The best order of 7 unequal inverse-square repellers in a linear harmonic trap

7 classical particles move on the x axis: 3 of kind A (charge q = 2, trap energy x²), 3 of kind B (charge q = 3, trap energy 1.5x²) and 1 of kind C (charge q = 6, trap energy 3x²). A pair at distance r adds qq′/r². Find the order in the ground state, and enclose its energy E₀.

Bounds, including the cost of other orders, are rounded outwards (lower ones down, upper ones up), and the closest rival's energy down and its slack up. Percentages come from the printed bounds.

Clusters first. Write each trap energy as kx²/2. The k total 21, so Lagrange's identity bounds the trap energy below by Σ_pairs kk′r²/42, and each pair can be minimized alone.
pair | number | energy | best r | minimum
AA | 3 | (2/21)r² + 4/r² | 2.546 | 1.2344
AB | 9 | (1/7)r² + 6/r² | 2.546 | 1.8516
AC | 3 | (2/7)r² + 12/r² | 2.546 | 3.7033
BB | 3 | (3/14)r² + 9/r² | 2.546 | 2.7775
BC | 3 | (3/7)r² + 18/r² | 2.546 | 5.5549
So E₀ ≥ 56.47. The sum of a triple's three such pair energies has the minimum (certified as below) AAA 4.536 (×1), ABA 5.888 (×9), ACA 9.759 (×3), ABB 7.814 (×9), ACB 12.716 (×9), BBB 10.205 (×1), BCB 16.195 (×3). Each pair lies in 5 triples, and dividing the total by 5 gives E₀ ≥ 66.07. The 35 clusters of 4, divided by 10, give 75.59. The 21 clusters of 5, divided by 10, give 83.53.

In a fixed order each pair energy is convex in x′ − x, so it lies above its tangent at trial positions, a constant force 2qq′/r³. The particles then decouple. With G the net force on one from the others, minimizing kx²/2 − Gx gives E ≥ E_trial − Σ (kx − G)²/(2k) for that whole order. Take AABCBBA at −3.75, −2.63, −1.53, −0.15, 1.22, 2.41, 3.68. For each later particle, a row gives the distance, the pair energy and the force on that particle.
A₁ | 1.12, 3.18878, 5.6942 | 2.22, 1.21743, 1.0968 | 3.6, 0.92593, 0.5144 | 4.97, 0.24291, 0.0977 | 6.16, 0.15812, 0.0513 | 7.43, 0.07246, 0.0195
A₂ | 1.1, 4.95868, 9.0158 | 2.48, 1.95109, 1.5735 | 3.85, 0.40479, 0.2103 | 5.04, 0.23621, 0.0937 | 6.31, 0.10046, 0.0318
B₃ | 1.38, 9.4518, 13.6983 | 2.75, 1.19008, 0.8655 | 3.94, 0.57976, 0.2943 | 5.21, 0.22104, 0.0849
C₄ | 1.37, 9.59028, 14.0004 | 2.56, 2.74658, 2.1458 | 3.83, 0.81806, 0.4272
B₅ | 1.19, 6.35548, 10.6815 | 2.46, 0.99147, 0.8061
B₆ | 1.27, 3.72001, 5.8583
particle | G | kx | slack
A₁ | −7.4739 | −7.5 | 0.00017
A₂ | −5.2309 | −5.26 | 0.00021
B₃ | −4.8304 | −4.59 | 0.0096
C₄ | −0.7872 | −0.9 | 0.0011
B₅ | 3.6863 | 3.66 | 0.00012
B₆ | 7.4083 | 7.23 | 0.0053
A₇ | 7.2278 | 7.36 | 0.0044
The rows' pair energies sum to 5.80563 + 7.65123 + 11.44268 + 13.15492 + 7.34695 + 3.72001, and the trap adds 49.04540. The minimum for AABCBBA is therefore in [98.145, 98.167].

trial for AABCBBA | lower | upper | gap/E₀
equal spacing 1.2 from −3.7, matched to the equilibrium | 68 | 100 | 33%
equilibrium rounded to 0.1 | 95.1 | 98.4 | 3.4%
equilibrium rounded to 0.01 | 98.145 | 98.167 | 0.022%
equilibrium rounded to 0.001 | 98.16525 | 98.16563 | 0.00039%
Measured from the final upper bound, the cluster bounds leave 42%, 33%, 23% and 15%.

The closest rival, ABACBBA, taken at −3.7, −2.45, −1.38, −0.14, 1.23, 2.42, 3.68, has the unbalanced forces −0.089, 0.209, −0.347, 0.303, −0.051, −0.005, 0.019, so it can't go below its energy less its slack, 98.631 − 0.048 = 98.583. Certifying all 70 orders (up to reflection) at their equilibria, in interval arithmetic, took 0.1 s. The table has the lowest 14 and the highest two.
rank | order | spacings | E, at least
1 | AABCBBA | 1.12, 1.10, 1.39, 1.37, 1.19, 1.26 | 98.16561
2 | ABACBBA | 1.26, 1.07, 1.25, 1.37, 1.19, 1.26 | 98.630
3 | AABBCBA | 1.11, 1.08, 1.12, 1.35, 1.46, 1.28 | 98.691
4 | AACBBBA | 1.14, 1.36, 1.35, 1.11, 1.17, 1.25 | 98.977
5 | AABCBAB | 1.12, 1.10, 1.38, 1.36, 1.06, 1.16 | 99.24
6 | ABABCBA | 1.25, 1.04, 1.00, 1.34, 1.46, 1.28 | 99.30
7 | ABBACBA | 1.25, 1.17, 0.99, 1.21, 1.46, 1.28 | 99.40
8 | AAACBBB | 1.11, 0.97, 1.26, 1.35, 1.16, 1.31 | 99.53
9 | AABCABB | 1.12, 1.10, 1.38, 1.23, 1.04, 1.30 | 99.60
10 | AABBCAB | 1.11, 1.08, 1.12, 1.35, 1.32, 1.19 | 99.63
11 | ABACBAB | 1.25, 1.06, 1.24, 1.36, 1.06, 1.16 | 99.71
12 | ABBCAAB | 1.26, 1.19, 1.37, 1.24, 0.94, 1.16 | 99.77
13 | AAABCBB | 1.10, 0.96, 1.01, 1.35, 1.42, 1.32 | 99.81
14 | AABACBB | 1.11, 1.08, 1.00, 1.21, 1.42, 1.32 | 99.95
69 | BBBAAAC | 1.28, 1.12, 0.95, 0.84, 0.86, 1.25 | 107.81
70 | BBAAABC | 1.27, 0.99, 0.84, 0.83, 0.96, 1.40 | 108.10
The first equilibrium's energy is at most 98.16562. So 98.16561 ≤ E₀ ≤ 98.16562, and the ground state is AABCBBA. Any inequivalent order costs at least 0.46 more, about 0.47% of E₀.